A moment bootstrap for the Hubbard model on the Laves graph at n = 3/4

Spin-½ electrons move on an infinite three-dimensional lattice with sites A, B, C and D in each cell. Each cell's bonds, with the far end's cell offset in brackets, are A–B, A–C, A–D, B–C(1,0,0), C–D(0,1,0), D–B(0,0,1). Each site has three bonds.

  H = −Σ_bonds t T_ij + Σ_sites U d_i,

with T_ij = Σ_σ (c†_iσ c_jσ + h.c.), n_i = n_i↑ + n_i↓ and d_i = n_i↑ n_i↓. Here t = 1 and U = 6. There are n = 3/4 electrons per site, or 3 per cell, and e is the ground-state energy per site. Which families of operators raise the lower bound on e most?

Bounds on e are rounded outwards (lower ones down, upper ones up). Gaps and percentages come from the rounded bounds.

For any operators O_a, the matrix ⟨O_a† O_b⟩ is positive semidefinite. The expectation values (moments) of a ground state averaged over the symmetries of H obey this. So the least energy of all symmetric moments that do, and that have the given density, is a lower bound, which a sum of squares certifies. Sites are named by position, so B100 is site B of cell (1,0,0). The equation of motion
  [c↑(A000), H] = 6 n↓(A000) c↑(A000) − [c↑(B000) + c↑(C000) + c↑(D000)]
suggests which O to try.

Positive density matrices on single bonds, kept throughout, give e ≥ −1.6771. At that optimum the amplitudes g = ⟨c†_i↑ c_j↑⟩ around a site have Σg² = 3 × 0.349² ≈ 0.365, above Pauli's limit ⟨n↑⟩(1 − ⟨n↑⟩) = 0.375 × 0.625 ≈ 0.234. Operators are taken from windows: those of radius 0 to 2, counted in bonds, around the sites A000 B000 C000 D000 B001 hold 5, 12 and 26 sites. Taking as O every c_i and c†_i in the largest window gives −1.3716. That optimum has Σg² = 3 × 0.2435² ≈ 0.178. The site is empty, spin up, spin down or doubly occupied with probabilities 0.265, 0.360, 0.360 and 0.015, for which Cauchy–Schwarz allows 0.360(√0.265 + √0.015)² ≈ 0.146, so no state has these moments. Adding b_iσ = (2n_i,−σ − 1)c_iσ gives −1.0984. With windows of radius 0, 1 and 2 this bound is −1.1699, −1.1073 and −1.0984.

Upper bounds come from trial states. Uncorrelated sites, filled at random so as to minimize just the on-site terms, have energy 0. A Hartree–Fock state in a doubled cell (local spins up to 0.35, hardly any net spin, densities that differ by up to 0.31 on equivalent sites) gives e ≤ −0.7027. Separate rods holding 5/6 of the bonds, in matrix-product states of bond dimension 120, give e ≤ −0.7436. A gap is the distance from a lower bound to −0.7436, relative to the energy 0.7436 gained over the uncorrelated sites.

Each round now tries every remaining family and keeps the best. One-site operators fill the window of radius 2, and the others that of radius 1, which has 11 bonds. Here a pair i, j is a bond; a triple i, j, k is any three connected sites; l is two bonds from i; ñ_i = n_i − 1; S is the spin. Adjoints and all spin components are included. The 4-site ρ is the density matrix of the sites A000 B000 C000 D000. A ground state also has ⟨[H, O]⟩ = 0, which is tried for number-conserving O of low degree whose equation needs no new moments. Trials above a size limit were skipped. Each entry is the rise of the rounded lower bound, in percent of the distance 0.3548 from −1.0984 to the upper bound, and 0 stands for anything under 0.05.
family | new moments at first | round 1 | round 2 | round 3 | round 4
{n_i, n_i², S_i, c†_i c_j} | 238 | 0.2 | 0 | 0 | 0
{c_i c_i, c_i c_j} | 76 | 0 | 0 | 0 | 0
ñ_i c_j | 140 | 7.7 | 2.3 | 1.7 | 1.0
S_i c_j | 176 | 22.3 | kept | kept | kept
c†_i c_j c_j | 140 | 1.7 | 0.8 | 0.2 | 0.2
S_i S_j | 35 | 0.1 | 0 | 0 | 0
ñ_i ñ_j | 13 | 0 | 0 | 0 | 0
{c†_i b_j, b†_i b_j} | 311 | 0.5 | 0 | 0 | 0
S_i b_j | 176 | 6.3 | 3.5 | kept | kept
c†_i c_j c_k | 1179 | 3.6 | not tried | not tried | not tried
ñ_i ñ_j c_k | 482 | 0 | 0 | 0 | not tried
S_i c_l | 304 | 9.0 | 3.1 | 3.2 | kept
4-site ρ | 195 | 8.3 | 2.1 | 1.5 | 1.0
⟨[H, O]⟩ = 0 | 0 | 0 | 0 | 0 | 0
Most of what 4-site ρ offered in round 1 is also supplied by S_i c_j.

In the ladder each row adds to those above it. The last columns are some uncertified means at one optimum. Sums and limits use their unrounded values.
added | moments | largest matrix | seconds for this solve alone | lower bound | gap | d_i | T_ij | S_i·S_j | Σg² | its Cauchy–Schwarz limit
bonds only | 10 | 4 | <0.1 | −1.6771 | 126% | 0.069 | 1.394 | −0.271 | 0.365 | 0.210
c_i | 37 | 26 | <0.1 | −1.3716 | 84% | 0.015 | 0.974 | −0.353 | 0.178 | 0.146
b_i | 99 | 52 | 0.1 | −1.0984 | 48% | 0.027 | 0.841 | −0.304 | 0.132 | 0.166
S_i c_j | 275 | 74 | 0.3 | −1.0192 | 37% | 0.035 | 0.820 | −0.151 | 0.126 | 0.177
S_i b_j | 560 | 96 | 0.8 | −1.0067 | 35% | 0.039 | 0.828 | −0.155 | 0.128 | 0.182
S_i c_l | 1176 | 126 | 4 | −0.9952 | 34% | 0.039 | 0.820 | −0.152 | 0.126 | 0.182
4-site ρ | 1344 | 126 | 5 | −0.9915 | 33% | 0.040 | 0.819 | −0.153 | 0.126 | 0.182
A spin with three neighbours has Σ_j S_i·S_j ≥ −1.25. In the row 'b_i', a site holds a spin with probability 0.696, which allows −0.870, yet the sum is −0.913. The later rows respect this to 0.01.

From the bound −0.9915 after round 4, leaving out c_i costs 0.0749; b_i costs 0.0504; S_i c_j costs 0.0288; S_i b_j costs 0.0118; S_i c_l costs 0.0100; 4-site ρ costs 0.0037.

The gap 0.2479 of the best bound splits among the terms of H by the difference of their uncertified means:
term | coefficient per site | mean in the bound | in the best trial state | part of the gap
d_i | 6 | 0.03954 | 0.03305 | −0.039
T_ij | −1.5 | 0.81911 | 0.62796 | 0.287

Result: −0.9915 ≤ e ≤ −0.7436, a gap of 33%. The best mean-field energy found, −0.7027, is too high by 0.0409 to 0.2888.